Ground-state bootstrap of four planar rotors with nematic coupling

The angles φⱼ have period 2π, and nⱼ = −i ∂/∂φⱼ has no cut-off. H = n₁² + n₂² + n₃² + n₄² + V, with
  V = −cos φ₃ − 3 cos(2φ₁ − 2φ₃) − 3 cos(2φ₁ − 2φ₂) − 3 cos(2φ₃ − 2φ₄).
Bound the ground energy E₀ on both sides.

Bounds are rounded outwards (lower ones down, upper ones up). Gaps and growth factors come from the printed numbers.

The ground state is invariant under φ₄ → φ₄ + π, φ₂ → φ₂ + π, φ₁ → φ₁ + π and (φ₁, φ₂, φ₃, φ₄) → (−φ₁, −φ₂, −φ₃, −φ₄). For an angle θ, write i[H, θ] = 2κm with [θ, m] = i, and V′ = i[m, V]. The stationarity of m sin tθ is the recursion 2κt⟨m cos tθ m⟩ = ⟨V′ sin tθ⟩ − ½κt³⟨cos tθ⟩. For instance, at t = 1:
  θ = 2φ₁ − 2φ₃: κ = 8, m = 0.25n₁ − 0.25n₃, V′ = −0.25 sin φ₃ + 3 sin(2φ₁ − 2φ₃) + 1.5 sin(2φ₁ − 2φ₂) − 1.5 sin(2φ₃ − 2φ₄)
    ⟨m cos θ m⟩ = (12 + ⟨cos(2φ₁ − φ₃)⟩ + 6⟨cos(2φ₁ − 2φ₄)⟩ − 32⟨cos(2φ₁ − 2φ₃)⟩ + 6⟨cos(2φ₂ − 2φ₃)⟩ − ⟨cos(2φ₁ − 3φ₃)⟩ − 12⟨cos(4φ₁ − 4φ₃)⟩ − 6⟨cos(4φ₁ − 2φ₂ − 2φ₃)⟩ − 6⟨cos(2φ₁ − 4φ₃ + 2φ₄)⟩)/128
  θ = 2φ₁ − 2φ₂: κ = 8, m = 0.25n₁ − 0.25n₂, V′ = 1.5 sin(2φ₁ − 2φ₃) + 3 sin(2φ₁ − 2φ₂)
    ⟨m cos θ m⟩ = (6 − 16⟨cos(2φ₁ − 2φ₂)⟩ + 3⟨cos(2φ₂ − 2φ₃)⟩ − 3⟨cos(4φ₁ − 2φ₂ − 2φ₃)⟩ − 6⟨cos(4φ₁ − 4φ₂)⟩)/64
  θ = 2φ₃ − 2φ₄: κ = 8, m = 0.25n₃ − 0.25n₄, V′ = 0.25 sin φ₃ − 1.5 sin(2φ₁ − 2φ₃) + 3 sin(2φ₃ − 2φ₄)
    ⟨m cos θ m⟩ = (12 + ⟨cos(φ₃ − 2φ₄)⟩ + 6⟨cos(2φ₁ − 2φ₄)⟩ − 32⟨cos(2φ₃ − 2φ₄)⟩ − ⟨cos(3φ₃ − 2φ₄)⟩ − 6⟨cos(2φ₁ − 4φ₃ + 2φ₄)⟩ − 12⟨cos(4φ₃ − 4φ₄)⟩)/128

For a real periodic F, H is the local energy ε = (H exp F)/exp F plus a positive form in the operators ∂ⱼ − ∂ⱼF. Take
  F = 0.33 cos φ₃ + 0.17 cos(2φ₁ − 2φ₃) + 0.27 cos(2φ₁ − 2φ₂) + 0.26 cos(2φ₃ − 2φ₄)
  ∂₁F = −0.34 sin(2φ₁ − 2φ₃) − 0.54 sin(2φ₁ − 2φ₂)
  ∂₂F = 0.54 sin(2φ₁ − 2φ₂)
  ∂₃F = −0.33 sin φ₃ + 0.34 sin(2φ₁ − 2φ₃) − 0.52 sin(2φ₃ − 2φ₄)
  ∂₄F = 0.52 sin(2φ₃ − 2φ₄)
  ε = −0.73205 − 0.67 cos φ₃ + 0.05445 cos 2φ₃ − 0.1122 cos(2φ₁ − φ₃) − 0.1716 cos(φ₃ − 2φ₄) − 0.1768 cos(2φ₁ − 2φ₄) − 1.64 cos(2φ₁ − 2φ₃) − 0.84 cos(2φ₁ − 2φ₂) − 0.1836 cos(2φ₂ − 2φ₃) − 0.92 cos(2φ₃ − 2φ₄) + 0.1122 cos(2φ₁ − 3φ₃) + 0.1716 cos(3φ₃ − 2φ₄) + 0.1156 cos(4φ₁ − 4φ₃) + 0.1836 cos(4φ₁ − 2φ₂ − 2φ₃) + 0.2916 cos(4φ₁ − 4φ₂) + 0.1768 cos(2φ₁ − 4φ₃ + 2φ₄) + 0.2704 cos(4φ₃ − 4φ₄)
A sum of squares proves ε ≥ −4.4, so E₀ ≥ −4.4.

At level L, an operator O combines products of up to L of V's exponentials, and of up to L − 1 with one nⱼ. Every state has ⟨O†O⟩ ≥ 0, and the ground state is stationary and has ⟨O†[H, O]⟩ ≥ 0 too. The least and greatest ⟨H⟩ that they allow bound E₀, by exactly checked semidefinite duals. The gap is from the lower bound to the best trial energy, relative to the energy gained from V, −E₀ ≈ 2.08.

L | operators | lower, from ⟨O†O⟩ alone | lower | upper | gap | seconds
1 | 13 | −3.34 | −2.61 | none | 0.26 | 0.09
2 | 77 | −2.20 | −2.114 | 9.03 | 0.017 | 27

Trial states give E₀ ≤ −0.89 (a product state) and E₀ ≤ −2.079 (all |nⱼ| ≤ 9). With constraints left out at level 2:

restriction | lower | distance from the best trial energy grows by
only multiples of one term's angle | −2.152 | ×2.1
⟨O†[H, O]⟩ ≥ 0 only at level 1, stationarity kept | −2.165 | ×2.5
no new operator uses φ₃ | −2.19 | ×3.2

The constraints bound other means too. The last two columns are uncertified.

mean of | certified at level 2, with ⟨H⟩ ≤ the trial energy | an optimum of ⟨O†O⟩ ≥ 0 at level 1 | product state
cos(2φ₁ − 2φ₂) | [0.321, 0.405] | 0.48 | 0.18
cos(2φ₁ − 2φ₃) | [0.341, 0.439] | 0.50 | 0.30
cos(2φ₃ − 2φ₄) | [0.325, 0.422] | 0.49 | 0.22
cos φ₃ | [0.59, 0.74] | 0.75 | 0.87